Zero-point energy of NF₂⁻ with the exact kinetic energy

In NF₂⁻, let ρ₁ and ρ₂ be the vectors from the central N to the two F atoms, in units of 1.505 Å, and θ the angle between them. Put uᵢ = 1/|ρᵢ|, zᵢ = 1 − uᵢ and d = cos θ + 0.177. With the commonest isotopes and the centre of mass removed, in cm⁻¹,

H = −0.3917(∇₁² + ∇₂²) − (0.729∇₁ + 0.729∇₂)² + V₁ + V₂ + 0.3917(u₁² + u₂²)(44300d² + 19300d³) + W,
Vᵢ = 139000zᵢ² − 140000zᵢ³ + 3000000zᵢ⁶,
W = 89000z₁z₂ − 4300(z₁u₁d + z₂u₂d).

The potential was fitted to B3LYP/def2-TZVPPD gradients near equilibrium, except for the sixth powers, which were added to keep each Vᵢ above most of its quadratic term. The rounded numbers define H. Bound the lowest of its levels E₀ ≤ E₁ ≤ … with zero angular momentum and no exchange symmetry imposed. All claims are about this model, not about experiment.

Bounds, including any figure marked "at least", are rounded outwards (lower ones down, upper ones up), and the coefficients of inequalities in the safe direction. Gaps and percentages come from the printed bounds.

Three steps lead to a solvable operator below H. The term with the sum of gradients is the central N atom's kinetic energy, which is nonnegative and is dropped. By Sturm's theorem Vᵢ ≥ 115000zᵢ². And completing squares, 89000z₁z₂ ≥ −44500(z₁² + z₂²) and −4300zᵢuᵢd ≥ −3480zᵢ² − 3400·0.3917uᵢ²d².

At zero angular momentum ψ depends only on the lengths ρᵢ and on c = cos θ, and on ρ₁ρ₂ψ each −∇ᵢ² acts as −∂²/∂ρᵢ² + uᵢ²L², with L² = −∂_c(1 − c²)∂_c. What is left therefore separates, since both bonds see the same angular operator L² + 40900d² + 19300d³. Its lowest levels λ are at least 198.09 and 594.01, as found in Legendre polynomials with the potential among high degrees replaced by its minimum.

Each bond is then a Kratzer problem k(−∂²/∂ρ² + λu²) + Dz², with levels D(1 − g/n²) for g = D/k and n = v + ½ + √(g + λ + ¼), v = 0, 1, …. For N–F, k = 0.3917 and D = 115000 − 44500 − 3480 = 67020, so g ≈ 171100 and the lowest has n − √g ≈ 0.739679 and an energy of at least 239.04. Adding the two bonds' energies at the same λ, for quanta (v₁, v₂, angular), gives E₀ ≥ 478.08 from (0, 0, 0), E₁ ≥ 785.7 from (0, 0, 1), E₂ ≥ 799.24 from (0, 1, 0) and E₃ ≥ 799.24 from (1, 0, 0) (300 ms).

That bound on E₀ is 447 under the best upper bound below, or 48% of E₀. In the best trial state below (uncertified), the central atom's kinetic energy accounts for 238 of it, the lowered stretching curves for 62 and the cross terms for 110; the other 37 is gained by relaxing the state.

Temple's inequality needs a bound on E₁ above E₀ ≈ 924.9, and 785.7 is below it. Call the separable operator H₀. The levels of H₀ + t(H − H₀) rise with t, so a lower bound at one t holds at all larger t, and for H. If at some t a level's Ritz value is under the known bound on the next, Lehmann's method bounds that level and all lower ones from below. Starting from the separable state (0, 0, 2), with 520 functions (24 s):

t | known | Ritz value of the level beneath, at this t | new bounds
0.26 | E₄ ≥ 1090.22 | 1065.5 | E₃ ≥ 1065.4
0.32 | E₃ ≥ 1065.4 | 1051.9 | E₂ ≥ 1051.9
0.42 | E₂ ≥ 1051.9 | 1033.0 | E₁ ≥ 1033

Now take ρ₁^389.1 exp(−388ρ₁) ρ₂^389.1 exp(−388ρ₂) (1 − cos θ)^76(1 + cos θ)^53 times a polynomial in ρ₁, ρ₂ and cos θ. All integrals are rational multiples of its norm (3.6 s). The Ritz energy ε is an upper bound, and with E₁ ≥ 1033 and the variance σ², Temple's lower bound is ε − σ²/(1033 − ε), provided that the denominator is positive.

degree | functions | ε | σ² | Temple's bound | gap/E₀
0 | 1 | 974.4 | 55840 | 21.4 | 103%
2 | 10 | 930 | 9228 | 840 | 9.7%
4 | 35 | 926 | 1271 | 913 | 1.4%
6 | 84 | 925.0 | 145.8 | 923.6 | 0.15%
8 | 165 | 924.95 | 15.00 | 924.81 | 0.015%
10 | 286 | 924.947 | 1.466 | 924.933 | 0.0015%

So 924.933 ≤ E₀ ≤ 924.947 for NF₂⁻. The harmonic frequencies of this H are 839.72, 620.08 and 399.09, and half their sum, 929.445, is too high by at least 4.4. The best state has ⟨zᵢ⟩ = 0.00404 and ⟨d⟩ = −0.0013, uncertified.

Gaps and ratios use the printed bounds unless stated. Intermediate decimals and uncertified values are each rounded from full precision, but the half sum and the gain from relaxing use the printed ones. The final lower bound is the row of degree 10.